Do 6fσ and 6gπ cross in NBe¹⁰⁺?

An electron in ℝ³ has H = −½Δ − 7/r_A − 4/r_B in atomic units, with A and B fixed R apart. In ξ = (r_A+r_B)/R and η = (r_B−r_A)/R, the level 6fσ has axial angular momentum m = 0, 2 nodes in ξ and 3 nodes in η, and 6gπ has m = 1, one node in ξ and 3 nodes in η (the names are those of the united atom). Are their energies E(R) ever equal?

Bounds are rounded outwards (lower ones down, upper ones up). The column "apart by at least" and the percentage come from the printed bounds.

6fσ starts from charge 11's 6f as −121/72 − 0.09959R². 3sσ, 4pσ, 5dσ and 6fσ never cross, so at large R they end at −49/18 (n = 3 on A), −49/32 (n = 4 on A), −49/50 (n = 5 on A) and −8/9 (n = 3 on B), 6fσ with parabolic numbers n₁ = 2, n₂ = 0. There it is about −8/9 − 7/R + 63/(4R²).
6gπ starts from charge 11's 6g as −121/72 − 0.03848R². 3pπ, 4dπ, 5fπ and 6gπ never cross, so at large R they end at −49/18 (n = 3 on A), −49/32 (n = 4 on A), −49/50 (n = 5 on A) and −8/9 (n = 3 on B), 6gπ with parabolic numbers n₁ = 1, n₂ = 0. There it is about −8/9 − 7/R + 63/(8R²).
These series put 6fσ lower at small R and 6gπ lower at large R.

With E = −2p²/R², 2r_Ar_B(H−E) is the sum of X = −∂(ξ²−1)∂ + m²/(ξ²−1) + p²(ξ²−1) − 11Rξ on ξ > 1 and Y = −∂(1−η²)∂ + m²/(1−η²) + p²(1−η²) − 3Rη on |η| < 1. 6fσ pairs X's third eigenvalue α with Y's fourth β, and 6gπ the second with the fourth. As α + β grows with p and vanishes at the level, a level is above a trial energy exactly when its α + β > 0 there. On Laguerre and Legendre series, X and Y are diagonal plus a sum of squares. Dropping the squares beyond a cut gives exact floors under α and β, and zeroing the coefficients beyond it gives ceilings.
At R = 3 and p = 2.95, 6fσ has α ≤ −17.7 and β ≤ 17.2, so α + β ≤ −0.5; 6gπ has α ≥ −24.4 and β ≥ 25.0, so α + β ≥ 0.6. So 6fσ < −2(2.95/3)² < 6gπ.
At R = 5 and p = 4.7, 6fσ has α ≥ −24.3 and β ≥ 25.6, so α + β ≥ 1.3; 6gπ has α ≤ −33.7 and β ≤ 33.2, so α + β ≤ −0.5. So 6gπ < −2(4.7/5)² < 6fσ.
Hence they cross between 3 and 5. At 5, cuts at N Laguerre and L Legendre terms give:
N | L | 6gπ | 6fσ | apart by at least | time
4 | 5 | [−2.16, −1.70] | [−1.96, −1.62] | overlap | 6 ms
4 | 7 | [−1.848, −1.784] | [−1.782, −1.703] | 0.002 | 6 ms
5 | 9 | [−1.7915, −1.7900] | [−1.7232, −1.7204] | 0.0668 | 6 ms
5 | 11 | [−1.7902, −1.7901] | [−1.7210, −1.7207] | 0.0691 | 7 ms

Bisecting [3, 5], with cuts that enclose each level to 1/30 of their difference before rounding:
R | 6fσ | 6gπ | lower | N, L (each the larger of the two levels')
4 | [−1.844, −1.843] | [−1.862, −1.861] | 6gπ | 5, 10
3.5 | [−1.907, −1.905] | [−1.884, −1.883] | 6fσ | 5, 9
3.8 | [−1.8686, −1.8685] | [−1.8721, −1.8720] | 6gπ | 6, 10
3.6 | [−1.894, −1.893] | [−1.881, −1.880] | 6fσ | 5, 9
3.7 | [−1.8811, −1.8810] | [−1.8767, −1.8765] | 6fσ | 6, 10
3.75 | [−1.87479, −1.87478] | [−1.87435, −1.87433] | 6fσ | 6, 11
3.78 | [−1.8711, −1.8710] | [−1.8730, −1.8729] | 6gπ | 6, 10
3.76 | [−1.87354, −1.87353] | [−1.87390, −1.87388] | 6gπ | 6, 11
A crossing lies in [3.75, 3.76], a range of 0.27%. The product RE falls as R grows, by the virial theorem, so the energy there is between 3.76×(−1.8736)/3.75 ≥ −1.8786 and 3.75×(−1.8747)/3.76 ≤ −1.8697, using long cuts for 6fσ's floor at 3.76 and its ceiling at 3.75.

There, uncertified, 6fσ has kinetic energy 1.40, ⟨ξ⟩ = 1.74 and ⟨η⟩ = −0.08 in its eigenfunctions of X and Y, and 6gπ has 1.70, 1.68 and −0.10, so the slopes differ by 0.30/3.75 ≈ 0.080.

Since RE falls, on a stretch [x, y] the difference 6fσ − 6gπ is at least (y × 6fσ's floor at y − x × 6gπ's ceiling at x)/y:
on [9.61, 10], (9.61×1.433 − 10×1.368)/10 ≥ 0.00911;
on [9.2, 9.61], (9.2×1.455 − 9.61×1.383)/9.61 ≥ 0.00992;
on [8.76, 9.2], (8.76×1.482 − 9.2×1.4)/9.2 ≥ 0.0111;
on [8.3, 8.76], (8.3×1.512 − 8.76×1.42)/8.76 ≥ 0.0126;
on [7.81, 8.3], (7.81×1.548 − 8.3×1.444)/8.3 ≥ 0.0126;
on [7.31, 7.81], (7.31×1.588 − 7.81×1.472)/7.81 ≥ 0.0143;
on [6.81, 7.31], (6.81×1.631 − 7.31×1.505)/7.31 ≥ 0.0144;
on [5, 5.03], (5×1.79 − 5.03×1.718)/5.03 ≥ 0.0613.
With 5 more such stretches, not shown, that excludes a crossing from 5 to 10.